Casimir inequalities for a spin-(1, ½, ½, 2) Heisenberg strip with four sites, one pentagon and one pendant spin per cell

Each cell n ∈ ℤ has spins aₙ, bₙ, cₙ and dₙ of lengths 1, ½, ½ and 2 (ħ = 1), and

H = Σₙ [aₙ·bₙ + aₙ·cₙ + cₙ·aₙ₊₁ + bₙ·bₙ₊₁ + cₙ·dₙ].

Bound the ground-state energy per cell, e, in exact rationals by adding angular momenta.

Bounds and percentage ranges are rounded outwards (lower ends down, upper ends up), but a fraction's decimal after ≈ is rounded to the nearest. The gap and percentages come from the printed bounds.

Averaged over n, let x = ⟨aₙ·bₙ⟩, y = ⟨aₙ·cₙ + cₙ·aₙ₊₁⟩/2, z = ⟨bₙ·bₙ₊₁⟩ and u = ⟨cₙ·dₙ⟩, so that e = x + 2y + z + u. A block here is two groups of spins, with one coupling inside each and one between them. The pairs in a group of total length A add up to [A(A + 1) − Σs(s + 1)]/2, and groups of lengths A ≥ B have a scalar product in [−B(A + 1), AB]. A block's lowest level, averaged over its images under the lattice's symmetries, is a linear inequality on the means, and a linear program combines these.

Single bonds give x ≥ −1, y ≥ −1, z ≥ −3/4 and u ≥ −3/2, so e ≥ −1 − 2 − 3/4 − 3/2 = −21/4 = −5.25.

Blocks of three spins:
- b₂·(b₁ + a₂) ≥ −½×(3/2 + 1), so x + z ≥ −5/4 (the last optimum had −7/4).
- c₁·(a₁ + a₂) ≥ −½×(2 + 1), so y ≥ −3/4 (was −1).
- c₁·(d₁ + a₂) ≥ −½×(3 + 1), so y + u ≥ −2 (was −5/2).
Then e = (x + z) + y + (y + u) ≥ −5/4 − 3/4 − 2 = −4. An optimal point is x = −1, y = −3/4, z = −1/4, u = −5/4.

Blocks of four spins:
- c₁·(a₁ + d₁ + a₂) ≥ −½×(4 + 1), so 2y + u ≥ −5/2 (was −11/4).
Then e = (x + z) + (2y + u) ≥ −5/4 − 5/2 = −15/4 = −3.75. An optimal point is x = −1, y = −1/2, z = −1/4, u = −3/2. Such blocks of five or six gain nothing in x, y, z and u alone.

Bring in the uncoupled p = ⟨aₙ·dₙ + dₙ·aₙ₊₁⟩/2, q = ⟨aₙ·bₙ₊₁ + bₙ·aₙ₊₁⟩/2 and r = ⟨aₙ·aₙ₊₁⟩, which must cancel in the end:
- b₂·(b₁ + a₂ + b₃) ≥ −½×(2 + 1), so x + 2z ≥ −3/2.
- With b₁ + a₂ of length ½ or 3/2, 3 b₂·(b₁ + a₂) + b₁·a₂ is at least −9/4 − 1 = −13/4 or −15/4 + 1/2 = −13/4, so 3x + 3z + q ≥ −13/4.
- With b₁ + b₂ of length 0 or 1, (a₁ + a₂)·(b₁ + b₂) + 3 b₁·b₂ is at least 0 − 9/4 = −9/4 or −3 + 3/4 = −9/4, so 2x + 3z + 2q ≥ −9/4.
- With a₁ + b₁ of length ½ or 3/2, −3 a₂·(a₁ + b₁) + 2 a₁·b₁ is at least −3/2 − 2 = −7/2 or −9/2 + 1 = −7/2, so 2x − 3q − 3r ≥ −7/2.
- With a₁ + d₁ + a₂ of length 0, 1, 2, 3 or 4, 8 c₁·(a₁ + d₁ + a₂) + a₁·d₁ + a₁·a₂ + d₁·a₂ is at least −5, −12, −14, −15 or −15, so 16y + 8u + 2p + r ≥ −15.
- With a₁ + a₂ of length 0, 1 or 2, −d₁·(a₁ + a₂) + a₁·a₂ is at least 0 − 2 = −2, −2 − 1 = −3 or −4 + 1 = −3, so −2p + r ≥ −3.
Then e = (3/20)(x + 2z) + (13/60)(3x + 3z + q) + (1/60)(2x + 3z + 2q) + (1/12)(2x − 3q − 3r) + (1/8)(16y + 8u + 2p + r) + (1/8)(−2p + r) ≥ −9/40 − 169/240 − 3/80 − 7/24 − 15/8 − 3/8 = −421/120 ≈ −3.5083. An optimal point is x = −4/5, y = −163/240, z = −7/20, u = −1, p = 103/60, q = 1/5, r = 13/30.

Bring in the uncoupled t = ⟨bₙ·bₙ₊₂⟩, which must cancel in the end:
- With a₁ + b₁ and a₂ + b₂ of lengths (½, ½), (½, 3/2), (3/2, ½) or (3/2, 3/2), −3 (a₁ + b₁)·(a₂ + b₂) + a₁·b₁ + 3 a₂·b₂ is at least −3/4 − 1 − 3 = −19/4, −9/4 − 1 + 3/2 = −7/4, −9/4 + 1/2 − 3 = −19/4 or −27/4 + 1/2 + 3/2 = −19/4, so 4x − 3z − 6q − 3r ≥ −19/4.
- With b₁ + a₂ + b₃ of length 0, 1 or 2, 4 b₂·(b₁ + a₂ + b₃) + b₁·a₂ + b₁·b₃ + a₂·b₃ is at least 0 − 7/4 = −7/4, −4 − 3/4 = −19/4 or −6 + 5/4 = −19/4, so 4x + 8z + 2q + t ≥ −19/4.
- b₁·b₃ ≤ ½×½, so t ≤ 1/4.
Then e = (3/22)(2x + 3z + 2q) + (5/66)(4x − 3z − 6q − 3r) + (9/88)(4x + 8z + 2q + t) + (1/132)(2x − 3q − 3r) + (1/8)(16y + 8u + 2p + r) + (1/8)(−2p + r) − (9/88)t ≥ −27/88 − 95/264 − 171/352 − 7/264 − 15/8 − 3/8 − 9/352 = −38/11 ≈ −3.4545. An optimal point is x = −19/22, y = −61/88, z = −9/44, u = −1, p = 39/22, q = 1/22, r = 6/11, t = 1/4.

All two-group blocks of up to six among nine consecutive spins (ordered a₁, b₁, c₁, d₁, a₂, …), with 22 unknowns, give e ≥ −3.4488 from 11 inequalities, a separate certificate that is not printed. The uncoupled p, q, r and t were picked with hindsight, by trying subsets of the means in this program's certificate.

From above, take products of blocks in which two groups at full length are coupled to their least total spin. The projection theorem gives the moments, and a bond between blocks has their product. Periods of 1 and 2 cells were searched.
- Single spins, repeated every cell: point a₁, d₁ up and b₁, c₁ down. Then x = −1/2, y = −1/2, z = 1/4 and u = −1, so e ≤ −9/4 = −2.25.
- Pairs, repeated every cell: couple a₁ with b₁ to total spin ½, pointing up, so that ⟨a₁·b₁⟩ = −1, ⟨aᶻ₁⟩ = 2/3 and ⟨bᶻ₁⟩ = −1/6; couple d₁ with c₁ to total spin 3/2, pointing up, so that ⟨c₁·d₁⟩ = −3/2, ⟨dᶻ₁⟩ = 9/5 and ⟨cᶻ₁⟩ = −3/10. Then x = −1, y = −1/5, z = 1/36 and u = −3/2, so e ≤ −517/180 ≈ −2.8722.
- Up to five spins: nothing lower was found.

Numerically, locally translation-invariant density matrices on 8 spins certify e ≥ −3.317 (1 s for the best cluster tried), and a matrix-product state of bond dimension 32 certifies e ≤ −3.259 (1 s). The gap between the rational bounds −3.4488 (from all two-group blocks) and −517/180 is 0.577, about 18% of |e| ≈ 3.259. By the numerical bounds, the rational lower bound's own error is 22 to 33% of that gap.

The matrix-product state has x = −0.9308, y = −0.4787, z = −0.0638, u = −1.3077, p = 1.4593, q = −0.0170, r = 0.3060 and t = 0.0503 (uncertified). Its excess over −38/11, which includes its own error, is the sum of each inequality's slack times its multiplier:

inequality | slack | multiplier | product
2x + 3z + 2q ≥ −9/4 | 0.1630 | 3/22 | 0.0222
4x − 3z − 6q − 3r ≥ −19/4 | 0.4022 | 5/66 | 0.0305
4x + 8z + 2q + t ≥ −19/4 | 0.5327 | 9/88 | 0.0545
2x − 3q − 3r ≥ −7/2 | 0.7714 | 1/132 | 0.0058
16y + 8u + 2p + r ≥ −15 | 0.1038 | 1/8 | 0.0130
−2p + r ≥ −3 | 0.3874 | 1/8 | 0.0484
t ≤ 1/4 | 0.1997 | 9/88 | 0.0204

These products, from the rounded means, add up to 0.1948.

With coupling J on the u bonds, e = x + 2y + z + Ju. Leaving out the uncoupled pairs, the inequalities above give:

J | optimal x, y, z, u | e ≥
0 to 1 | −1, −3/4, −1/4, −1 | −11/4 − J
1 to 4 | −1, −1/2, −1/4, −3/2 | −9/4 − (3/2)J